Two-electron density-matrix bounds for quartet MgP, (5e, 7o)

The bond length is set to 2.56 Å. H is the Coulomb Hamiltonian of 5 electrons in the 7 natural orbitals of a ⁴A₂ CASSCF/cc-pVDZ solution, with 11 inner orbitals (7 a₁, 2 b₁, 2 b₂) kept full. This finite model is defined by its integrals in double precision, and its lower bounds say nothing about the continuum.

Orbitals (C2v labels; main atomic weights):
1 (a₁): σ; P 3p 61%, Mg 3s 38%
2 (b₁), 3 (b₂): P 3pπ
4 (a₁): σ*; Mg 3s 55%, P 3p 28%
5 (a₁): σ*; Mg 3p 68%, P 3p 10%, non-valence 15%
6 (b₁), 7 (b₂): Mg 3pπ

The determinant Φ with occupations |2111000⟩ and unpaired spins up lies at −540.3157 hartree. E is H's lowest quartet eigenvalue, in millihartree (mEh) from there, and −E will be called the correlation energy. How closely does each positivity condition bound E, and what does it forbid?

Energy bounds are rounded outwards (lower ones down, upper ones up). The gaps and percentages that follow come from the printed numbers, and are rounded down where marked ≥.

⟨H⟩ is linear in the one- and two-electron density matrices (the moments), so its minimum under conditions that every state obeys is a lower bound, here certified in interval arithmetic. The minimizing moments are called the optimum. With annihilators a, occupations n = a†a and their total N, ⟨B†B⟩ ≥ 0 for any linear combination B of monomials aa (D), a†a† (Q) or a†a (G). For aaa (T1) or a†aa (T2), the three-electron terms cancel in ⟨B†B + BB†⟩ ≥ 0. With S_z = S = 3/2, the sum rules are ⟨X(N↑ − 4)⟩ = ⟨X(N↓ − 1)⟩ = ⟨XS₊⟩ = 0 for X = 1 or a†a. They fix 6 ↑↑, 4 ↑↓ and 0 ↓↓ electron pairs, and 3, 18 and 15 hole pairs. The 503 distinct moments fill blocks of these sizes.
operators | A₁ | A₂ | B₁ | B₂
D, Q, ΔS_z = 0 | 17 | 8 | 12 | 12
D, Q, ΔS_z = ±1 | 5 | 4 | 6 | 6
G, ΔS_z = 0 | 34 | 16 | 24 | 24
G, ΔS_z = ±1 | 17 | 8 | 12 | 12
T1, ΔS_z = ±1/2 | 39 | 36 | 36 | 36
T1, ΔS_z = ±3/2 | 7 | 12 | 8 | 8
T2, ΔS_z = ±1/2 | 138 | 108 | 122 | 122
T2, ΔS_z = ±3/2 | 39 | 36 | 36 | 36

H couples Φ by V = 60 mEh to a function with occupations |1111100⟩ that lies Δ = 437 above it, so those two alone reach about Δ/2 − √(V² + Δ²/4) = −8.1. Full CI (64 ⁴A₂ functions) gives a state Ψ with the leading weights |2111000⟩ 0.950, |1111100⟩ 0.017, |0111200⟩ 0.0049, |1110020⟩ 0.0034, |1110002⟩ 0.0034, |0111020⟩ 0.0031 and occupations 1.938, 0.996, 0.996, 0.995, 0.034, 0.020, 0.020. Ψ proves E ≤ −27.1724 and is numerically exact, so a lower bound's gap to that is its own slack. Among cheaper upper bounds, CISD (33 functions) gives −26.54 and CISDT (57 functions) gives −27.149, with excitations counted by orbital occupations.

In the ladder, Pauli caps each spin orbital at one electron. An eigenvalue is the least value of a condition's mean square over B with coefficients of norm 1, and the last column has those below −10⁻⁵ of the next two conditions, at each optimum.
conditions | E ≥ | gap | gap over −E | seconds | eigenvalues
D | −458 | 430.8276 | 1586% | 0.1 | Q −1.5, G −4.7
D+Pauli | −314 | 286.8276 | 1056% | 0.08 | Q −0.66, G −1.6
DQ | −82.9 | 55.7276 | 205% | 0.1 | G −0.43, T1 −0.23
DG | −27.528 | 0.3556 | 1.3% | 0.2 | Q −0.00036, T1 −0.00090
DQG | −27.418 | 0.2456 | 0.90% | 0.2 | T1 −0.00052, T2 −0.00091
DQG+T1 | −27.2991 | 0.1267 | 0.47% | 0.4 | T2 −0.00033
DQG+T2 | −27.1775 | 0.0051 | 0.019% | 2.3 | –
DQG+T1+T2 | −27.1774 | 0.0050 | 0.018% | 2.9 | –

D alone lets orbital 4 [σ*] hold 2.42 electrons, and Pauli closes 33% of the D gap.

The D+Pauli optimum violates Q, for example on orbitals 1 [σ] and 4 [σ*]. For B = a†₁↑a†₄↑, B†B = (1−n₁↑)(1−n₄↑) = 1 − n₁↑ − n₄↑ + n₁↑n₄↑ has the rounded mean 0.000 in Ψ, but −0.592 in that optimum. In all, Q closes 81% of the D+Pauli gap. Imposing this inequality alone gives E ≥ −312, or 0.9% of the gain from Q. All of Q on these 2 orbitals gives E ≥ −261, or 23% of that gain.

The DQ optimum violates G, for example on orbitals 1 [σ] and 3 [P 3pπ]. For B = a†₃↑a₁↓, B†B = n₁↓(1−n₃↑) = n₁↓ − n₁↓n₃↑ has the mean 0.001 in Ψ, but −0.041 in that optimum. In all, G closes 99.6% of the DQ gap. Imposing this inequality alone gains next to nothing. All of G on these 2 orbitals gives E ≥ −82.2, or 1.3% of the gain from G.

The DG optimum violates Q, for example on orbitals 2, 3 [P 3pπ] and 6, 7 [Mg 3pπ]. Take B₁ = a†₆↑a†₇↑ and B₂ = a†₂↑a†₃↑.
rounded mean of | Ψ | DG
B₁†B₁ = (1−n₆↑)(1−n₇↑) = 1 − n₆↑ − n₇↑ + n₆↑n₇↑ | 0.97310 | 0.97192
B₂†B₂ = (1−n₂↑)(1−n₃↑) = 1 − n₂↑ − n₃↑ + n₂↑n₃↑ | 0.00057 | 0.00037
B₁†B₂ = a₇↑a₆↑a†₂↑a†₃↑ = a†₂↑a†₃↑a₇↑a₆↑ | −0.02083 | −0.02484
In the last column the cross term's size exceeds the Cauchy–Schwarz limit √(0.97192×0.00037) = 0.01896. For B = B₁ + 28B₂, ⟨B†B⟩ = 0.97192 + 784×0.00037 − 56×0.02484 = −0.12904, against 0.25350 in Ψ. In all, Q closes 31% of the DG gap. Imposing this 2×2 block alone gives E ≥ −27.526, or 1.8% of the gain from Q. All of Q on these 4 orbitals gives E ≥ −27.521, or 6.4% of that gain.

The DQG optimum violates T1, for example on orbitals 2 [P 3pπ] and 6 [Mg 3pπ]. Take B₁ = a₆↓a₆↑a₂↑ and B₂ = a₆↑a₂↓a₂↑ (braces are anticommutators).
rounded mean of | Ψ | DQG
{B₁†, B₁} = n₂↑n₆↑n₆↓ + (1−n₂↑)(1−n₆↑)(1−n₆↓) = 1 − n₂↑ − n₆↑ − n₆↓ + n₂↑n₆↑ + n₂↑n₆↓ + n₆↑n₆↓ | 0.00680 | 0.00658
{B₂†, B₂} = n₂↑n₂↓n₆↑ + (1−n₂↑)(1−n₂↓)(1−n₆↑) | 0.00194 | 0.00179
{B₁†, B₂} = −[n₂↑n₆↑ − (1−n₂↑)(1−n₆↑)]a†₆↓a₂↓ = (1 − n₂↑ − n₆↑)a†₆↓a₂↓ | −0.00356 | −0.00362
In the last column the cross term's size exceeds the Cauchy–Schwarz limit √(0.00658×0.00179) = 0.00343. For B = B₁ + 2B₂, ⟨B†B + BB†⟩ = 0.00658 + 4×0.00179 − 4×0.00362 = −0.00074, against 0.00032 in Ψ. In all, T1 closes 48% of the DQG gap. Imposing this 2×2 block alone gives E ≥ −27.416, or 1.7% of the gain from T1. All of T1 on these 2 orbitals gives E ≥ −27.416, or 1.7% of that gain.

The DQG optimum violates T2, for example on orbitals 1 [σ], 2 [P 3pπ] and 4, 5 [σ*]. Take B₁ = a†₂↓a₂↑a₁↑, B₂ = a†₄↓a₄↑a₁↑, B₃ = a†₅↓a₄↑a₁↑ and B₄ = a†₁↓a₅↑a₁↑.
rounded mean of | Ψ | DQG
{B₁†, B₁} = n₁↑n₂↑(1−n₂↓) + (1−n₁↑)(1−n₂↑)n₂↓ = n₂↓ + n₁↑n₂↑ − n₁↑n₂↓ − n₂↑n₂↓ | 0.975571 | 0.974841
{B₂†, B₂} = n₁↑n₄↑(1−n₄↓) + (1−n₁↑)(1−n₄↑)n₄↓ | 0.958300 | 0.957879
{B₃†, B₃} = n₁↑n₄↑(1−n₅↓) + (1−n₁↑)(1−n₄↑)n₅↓ | 0.955545 | 0.954940
{B₄†, B₄} = n₁↑(1−n₁↓)n₅↑ + (1−n₁↑)n₁↓(1−n₅↑) | 0.009606 | 0.009068
{B₁†, B₂} = [n₁↑ + (1−n₁↑)]a†₂↑a†₄↓a₄↑a₂↓ = a†₂↑a†₄↓a₄↑a₂↓ | 0.001396 | 0.001409
{B₁†, B₃} = [n₁↑ + (1−n₁↑)]a†₂↑a†₅↓a₄↑a₂↓ = a†₂↑a†₅↓a₄↑a₂↓ | 0.000247 | 0.000263
{B₁†, B₄} = −[n₁↑ + (1−n₁↑)]a†₁↓a†₂↑a₅↑a₂↓ = −a†₁↓a†₂↑a₅↑a₂↓ | 0.014783 | 0.015102
{B₂†, B₃} = −[n₁↑n₄↑ − (1−n₁↑)(1−n₄↑)]a†₅↓a₄↓ = (1 − n₁↑ − n₄↑)a†₅↓a₄↓ | −0.003917 | −0.003886
{B₂†, B₄} = −[n₁↑ + (1−n₁↑)]a†₁↓a†₄↑a₅↑a₄↓ = −a†₁↓a†₄↑a₅↑a₄↓ | 0.090054 | 0.090598
{B₃†, B₄} = [n₁↑ + (1−n₁↑)]a†₁↓a†₄↑a₅↓a₅↑ = a†₁↓a†₄↑a₅↓a₅↑ | 0.015920 | 0.015924
For B = B₁ + 6B₂ + B₃ − 63B₄, the last column gives ⟨B†B + BB†⟩ = 0.974841 + 36×0.957879 + 0.954940 + 3969×0.009068 + 12×0.001409 + 2×0.000263 − 126×0.015102 − 12×0.003886 − 756×0.090598 − 126×0.015924 = −0.026245, against 2.576970 in Ψ. In all, T2 closes 98% of the DQG gap. Imposing this 4×4 block alone gains next to nothing. All of T2 on these 4 orbitals gives E ≥ −27.414, or 1.7% of the gain from T2.

T2 closes 96% of the DQG+T1 gap. Its eigenvalue −0.00033 at that optimum belongs to B = 0.45 a†₄↓a₅↑a₁↓ + 0.41 a†₅↓a₅↑a₁↓ + 0.31 n₅↑a₄↑ + 0.30 n₅↑a₁↑ + 0.20 n₄↑a₅↑ + …

The optima's moments, here and above, are uncertified. In this selection, n with no arrow counts both spins, and S is an orbital's spin.
rounded mean of | Ψ | DQG+T1+T2 | DQG+T1 | DQG | DQ
n₁ | 1.938 | 1.938 | 1.937 | 1.937 | 1.423
n₂, n₃ | 0.996 | 0.996 | 0.996 | 0.996 | 1.056
n₄ | 0.995 | 0.995 | 0.994 | 0.994 | 0.855
n₅ | 0.034 | 0.034 | 0.034 | 0.034 | 0.086
n₆, n₇ | 0.020 | 0.020 | 0.021 | 0.021 | 0.262
a†₅↑a†₅↓a₁↓a₁↑ | −0.068 | −0.068 | −0.069 | −0.069 | −0.074
a†₆↑a†₆↓a₁↓a₁↑ | −0.054 | −0.054 | −0.054 | −0.055 | −0.036
a†₇↑a†₇↓a₆↓a₆↑ | 0.007 | 0.007 | 0.007 | 0.007 | 0.005
S₂·S₃ | 0.247 | 0.246 | 0.246 | 0.246 | 0.182
S₂·S₄ | 0.242 | 0.242 | 0.242 | 0.242 | 0.032

So −27.1774 ≤ E ≤ −27.1724. CISD provably holds at least 26.54/27.418 ≥ 96.7% of the correlation energy by DQG, and 26.54/27.1774 ≥ 97.6% by DQG+T1+T2.